A waveguide of width 4 with two bulges

x | 0 | 6 | 12 | 14 | 18 | 24 | 26
ceiling | 4 | 6 | 4 | 6 | 3 | 3 | 4
floor | 0 | 0 | 0 | 0 | 0 | 0 | 0

Two hard walls run straight between these heights, and level beyond them. Bound the eigenvalues λₙ of −∇² below the continuum.

Bounds are rounded outwards (lower ones down, upper ones up), and all levels with the potential V are rounded down. Gaps and percentages come from the printed numbers.

The continuum's edge is π²/16 = 0.6168503. A cross-section of width w costs at least V = π²/w², so the lowest level of −f″ + Vf is a lower bound. Trial states f(x) times the local transverse ground state instead see W = V + (π²(a² + ab + b²)/3 + (a − b)²/4)/w², where a and b are the floor's and ceiling's slopes. So every level of −f″ + Wf is an upper bound (Born–Huang).

x | w | a, b | Ww²
0 to 6 | 4 to 6 | 0, 1/3 | 28π²/27 + 1/36 = 10.26
6 to 12 | 6 to 4 | 0, −1/3 | 28π²/27 + 1/36 = 10.26
12 to 14 | 4 to 6 | 0, 1 | 4π²/3 + 1/4 = 13.41
14 to 18 | 6 to 3 | 0, −3/4 | 19π²/16 + 9/64 = 11.86
18 to 24 | 3 | 0, 0 | π² = 9.870
24 to 26 | 3 to 4 | 0, 1/2 | 13π²/12 + 1/16 = 10.75

At the energy edge − κ², the solution that decays on the left starts with f′/f = κ. By Sturm, a level lies lower exactly if f has a node or ends with f′/f < −κ. In unit steps, integrate with each step's least V at κ = 0.5, and with its largest W at κ = 0.42. The integration carries unrounded values.

to x | w there | least V | f′/f | largest W | f′/f
1 | 13/3 | 0.526 | 0.441 | 0.641 | 0.437
2 | 14/3 | 0.453 | 0.368 | 0.547 | 0.379
3 | 5 | 0.395 | 0.290 | 0.471 | 0.298
4 | 16/3 | 0.347 | 0.209 | 0.411 | 0.206
5 | 17/3 | 0.307 | 0.122 | 0.361 | 0.102
6 | 6 | 0.274 | 0.023 | 0.320 | −0.021
7 | 17/3 | 0.274 | −0.070 | 0.320 | −0.151
8 | 16/3 | 0.307 | −0.141 | 0.361 | −0.275
9 | 5 | 0.347 | −0.188 | 0.411 | −0.423
10 | 14/3 | 0.395 | −0.197 | 0.471 | −0.675
11 | 13/3 | 0.453 | −0.140 | 0.547 | −1.646
12 | 4 | 0.526 | 0.012 | 0.641 | node
13 | 5 | 0.395 | 0.040 | 0.838 | –
14 | 6 | 0.274 | −0.054 | 0.536 | –
15 | 21/4 | 0.274 | −0.158 | 0.430 | –
16 | 9/2 | 0.358 | −0.199 | 0.586 | –
17 | 15/4 | 0.487 | −0.103 | 0.843 | –
18 | 3 | 0.702 | 0.220 | 1.318 | –
19 | 3 | 1.097 | 0.689 | 1.097 | –
20 | 3 | 1.097 | 0.822 | 1.097 | –
21 | 3 | 1.097 | 0.848 | 1.097 | –
22 | 3 | 1.097 | 0.853 | 1.097 | –
23 | 3 | 1.097 | 0.854 | 1.097 | –
24 | 3 | 1.097 | 0.854 | 1.097 | –
25 | 7/2 | 0.806 | 0.709 | 1.195 | –
26 | 4 | 0.617 | 0.568 | 0.878 | –

The first ends above −0.5 with no node, so no level is below 0.3668. The second has a node, so λ₁ ≤ 0.4405. These and finer steps give these levels, where with V only the first is a bound:

step | levels with V | with W
1 | 0.3695, 0.4555, 0.5790 | 0.4335, 0.61224
1/4 | 0.3862, 0.4921, 0.5986 | 0.4140, 0.5832
1/32 | 0.3913, 0.5042, 0.6044 | 0.4088, 0.5724

Cutting off a lead 1.5 widths down with a Robin wall of coefficient κ leaves a tail that costs at least its threshold minus κ². So λₙ is at least the smaller of that and the cut region's n-th level, which finite elements bound by Lehmann–Goerisch. The same functions, with tails that decay at the rate κ, give upper bounds. Binding is the edge minus the upper bound.

n | κ | lower | upper | binding/edge | gap/binding
1 | 0.462 | 0.403316 | 0.403317 | 34.6% | 0.00047%
2 | 0.2687 | 0.544589 | 0.544593 | 11.7% | 0.0055%

Neumann cuts at x = 0 and 26 leave level 3 at or above 0.6169, so exactly two levels lie below the edge. Of the binding energies of the first two, in steps of 1/32, V gives 106% and 156%, and W gives 97% and 62%. The stepped V also has one spurious level.